Smearing bounds for a quantum plasma of two species

Point charges Z fill space on a rigid background of charge density −3/(4πr_s³), with Coulomb forces, in Hartree units. We bound the ground-state energy per particle, ε, at r_s = 0.04, 0.2, 1.5 and 4.

Species | Fixed share | Z | Mass | Statistics
A | 0.1 | 1 | 1 | Fermi, one flavour
B | 0.9 | 5 | 4 | Fermi, one flavour

Bounds are rounded outwards (lower ones down, upper ones up) unless marked ≈, and each species' trial energy is rounded up. Gaps come from the printed numbers.

Following Lieb and Narnhofer, smear each charge over a radius R, with a share Q(y) of it within yR. By Newton's theorem that lowers the repulsion, and with the self-energies Z²α/R added the electrostatic energy is positive. Here α = (1 + ∫₀¹Q²/y² dy)/2. The background costs ZβR²/(2r_s³) more, with β = ∫₀¹y² dQ. The best R = r_s∛(Zα/β) bounds the potential energy by −cZ^(5/3)/r_s, where c = (3/2)∛(α²β).

(a) The density ∝ y³(1 + 3y²)(1 − y²) has Q = (10/7)y⁶ + (15/7)y⁸ − (18/7)y¹⁰, so Q²/y² = (100/49)y¹⁰ + (300/49)y¹² − (135/49)y¹⁴ − (540/49)y¹⁶ + (324/49)y¹⁸. Then 2α = 1 + 100/539 + 300/637 − 9/49 − 540/833 + 324/931 = 2653824/2263261, and β = 15/14 + 12/7 − 15/7 = 9/14. So ∛(α/β) = 0.9698 and c ≤ 0.9069.

(b) The density ∝ (1 + y³)(1 − y⁴)/y has Q = (45/38)y² + (9/19)y⁵ − (15/38)y⁶ − (5/19)y⁹, so Q²/y² = (2025/1444)y² + (405/361)y⁵ − (675/722)y⁶ + (81/361)y⁸ − (360/361)y⁹ + (225/1444)y¹⁰ − (90/361)y¹² + (75/361)y¹³ + (25/361)y¹⁶. Then 2α = 1 + 675/1444 + 135/722 − 675/5054 + 9/361 − 36/361 + 225/15884 − 90/4693 + 75/5054 + 25/6137 = 8968878/6143137, and β = 45/76 + 45/133 − 45/152 − 45/209 = 4905/11704. So ∛(α/β) = 1.203 and c ≤ 0.9101.

(c) The density ∝ y²(1 + 3y²) has Q = (7/22)y⁵ + (15/22)y⁷, so Q²/y² = (49/484)y⁸ + (105/242)y¹⁰ + (225/484)y¹². Then 2α = 1 + 49/4356 + 105/2662 + 225/6292 = 169190/155727, and β = 5/22 + 35/66 = 25/33. So ∛(α/β) = 0.8951 and c ≤ 0.9104.

The uniform ball has α = β = 3/5 and c = 9/10, the best of these. Here ⟨Z^(5/3)⟩ = 0.1 + 0.9 × 14.6201 = 13.2581, which one radius for all would raise to ∛(⟨Z²⟩²⟨Z⟩) = ∛(22.6² × 4.6) = 13.2941. Ideal Fermi seas bound the kinetic energy by (0.1 × 0.136623 + 0.9 × 0.147784)/r_s² ≈ 0.146668/r_s². From above, fermions take the best of a Fermi sea and a polarized determinant of Gaussians on a bcc lattice. The species are either mixed but independent, or apart in neutral domains, and the table has each one's energy per particle.

r_s | 0.04 | 0.2 | 1.5 | 4
ε ≥, uniform balls of one radius | −207.5 | −56.16 | −7.912 | −2.983
ε ≥, (a) | −209.0 | −56.46 | −7.951 | −2.997
ε ≥, (b) | −210.0 | −56.67 | −7.979 | −3.008
ε ≥, (c) | −210.1 | −56.69 | −7.982 | −3.009
ε ≥, uniform balls with R ∝ ∛Z | −206.7 | −56.00 | −7.890 | −2.974
A mixed | 81.4 (sea) | 2.62 (sea) | −0.046 (sea) | −0.035 (crystal)
B mixed | −117.0 (sea) | −46.46 (crystal) | −7.765 (crystal) | −3.043 (crystal)
ε ≤, mixed | −97.1 | −41.55 | −6.993 | −2.742
A apart | 1081.9 (sea) | 40.97 (sea) | 0.395 (sea) | −0.034 (sea)
B apart | −117.2 (sea) | −46.74 (crystal) | −7.819 (crystal) | −3.064 (crystal)
ε ≤, apart | 2.8 | −37.96 | −6.997 | −2.761
best gap/(0.9⟨Z^(5/3)⟩/r_s) | 37% | 24% | 11% | 7.1%